A sum of squares for a multi-spin Ising model in a transverse field on a tetrahedron

Each site has a spin ½ with Pauli matrices X, Y, Z, and a string is a product of these. Enclose the lowest eigenvalue E₀ of
  H = −3Z₁Z₂Z₃ − 3Z₁Z₂Z₄ − 4Z₁Z₃Z₄ − 4Z₂Z₃Z₄ − 4X₁ − 4X₂ − 2X₃ − 2X₄

Bounds are rounded outwards (lower ones down, upper ones up). Unless stated otherwise, percentages come from the rounded numbers as printed.

Giving each term its own lowest eigenvalue, E₀ ≥ −26. The aim is to write the energy as a constant plus squares A†A, whose means cannot be negative. H is unchanged by the site permutations (1 2) and (3 4). Average the ground state over the group that these generate, and write ≃ between operators that then have equal means. Then H ≃ −6Z₁Z₂Z₃ − 8Z₁Z₃Z₄ − 8X₁ − 4X₃. In A†A, two strings with real coefficients leave a cross term only if they commute, and a relative factor i reverses that. Take
  A₁ = 8 − 2Z₁Z₂Z₃ − 2Z₁Z₂Z₄ − 3Z₁Z₃Z₄ − 5X₁ + iY₃ + iY₄ − Z₁Z₄
    A₁†A₁ = 109 − 32Z₁Z₂Z₃ − 32Z₁Z₂Z₄ − 48Z₁Z₃Z₄ − 80X₁ − 16Z₁Z₄ + 8Z₃Z₄ + 12Z₂Z₄ − 4Z₁Z₂X₃ + 4Z₂Z₃Z₄ + 12Z₂Z₃ − 4Z₁Z₂X₄ + 4Z₂ − 6Z₁X₃Z₄ − 6Z₁Z₃X₄ + 6Z₃ + 2Y₃Y₄ − 2Z₁X₄ ≃ 109 − 64Z₁Z₂Z₃ − 44Z₁Z₃Z₄ − 80X₁ + 8Z₁Z₃ + 8Z₃Z₄ − 8Z₁Z₂X₃ + 4Z₁ − 12Z₁Z₃X₄ + 6Z₃ + 2Y₃Y₄ − 2Z₁X₃
  A₂ = 6 − 2Z₁Z₃Z₄ − 6X₄ + iY₃ − iY₄ − 4iZ₂Z₃Y₄ − 2Z₂Z₃ − Z₃Z₄
    A₂†A₂ = 99 − 24Z₁Z₃Z₄ − 72X₄ − 16Z₂Z₃ − 12Z₃Z₄ − 4Z₁X₃Z₄ + 4Z₁Z₃X₄ + 16Z₁Z₂X₄ + 8Z₁Z₂Z₄ + 4Z₁ − 12Z₄ − 48Z₂Z₃Z₄ + 24Z₂Z₃X₄ − 2Y₃Y₄ − 4Z₂X₃ − 2X₃Z₄ + 2Z₃X₄ + 8Z₂X₄ + 4Z₂Z₄ ≃ 99 − 72Z₁Z₃Z₄ − 72X₃ − 12Z₁Z₃ − 12Z₃Z₄ + 24Z₁Z₃X₄ + 16Z₁Z₂X₃ + 8Z₁Z₂Z₃ + 4Z₁ − 12Z₃ − 2Y₃Y₄ + 4Z₁X₃
Let W = 2A₁†A₁ + A₂†A₂, and compare it with the energy term by term:
operator | coefficient in W | in 20H
Z₁Z₂Z₃ | 2·(−64) + 8 = −120 | −120
Z₁Z₃Z₄ | 2·(−44) − 72 = −160 | −160
X₁ | 2·(−80) = −160 | −160
X₃ | −72 | −80
Z₁Z₃ | 2·8 − 12 = 4 | 0
Z₃Z₄ | 2·8 − 12 = 4 | 0
Z₁Z₂X₃ | 2·(−8) + 16 = 0 | 0
Z₁ | 2·4 + 4 = 12 | 0
Z₁Z₃X₄ | 2·(−12) + 24 = 0 | 0
Z₃ | 2·6 − 12 = 0 | 0
Y₃Y₄ | 2·2 − 2 = 2 | 0
Z₁X₃ | 2·(−2) + 4 = 0 | 0
1 | 2·109 + 99 = 317 | 0
So 20H ≃ W − 317 − 8X₃ − 4Z₁Z₃ − 4Z₃Z₄ − 12Z₁ − 2Y₃Y₄. As ⟨W⟩ ≥ 0 and no string's mean exceeds 1 in size, E₀ ≥ (−317 − 8 − 4 − 4 − 12 − 2)/20 = −17.35.

For an upper bound, take these blocks side by side (unnormalized, with Z = 1 on ↑):
  5|↑⟩ + |↓⟩ on site 1, with ⟨X₁⟩ = 5/13, ⟨Z₁⟩ = 12/13
  5|↑⟩ + |↓⟩ on site 2, with ⟨X₂⟩ = 5/13, ⟨Z₂⟩ = 12/13
  7|↑⟩ + |↓⟩ on site 3, with ⟨X₃⟩ = 7/25, ⟨Z₃⟩ = 24/25
  7|↑⟩ + |↓⟩ on site 4, with ⟨X₄⟩ = 7/25, ⟨Z₄⟩ = 24/25
A term's mean is the product of its parts' means in the blocks. This gives ⟨H⟩ = −3·(12/13)·(12/13)·(24/25) − 3·(12/13)·(12/13)·(24/25) − 4·(12/13)·(24/25)·(24/25) − 4·(12/13)·(24/25)·(24/25) − 4·(5/13) − 4·(5/13) − 2·(7/25) − 2·(7/25) ≤ −15.9105.

Hence −17.35 ≤ E₀ ≤ −15.9105, a gap of 9.0% of the trial energy's depth below the spectrum's mean (at 0). Numerically (uncertified) E₀ ≈ −16.2639, so the lower bound has 75% of the slack. Of the unrounded lower bound's slack in the ground state, in shares rounded to add up, the squares in turn hold 34%, 12%, and the leftover terms 54%.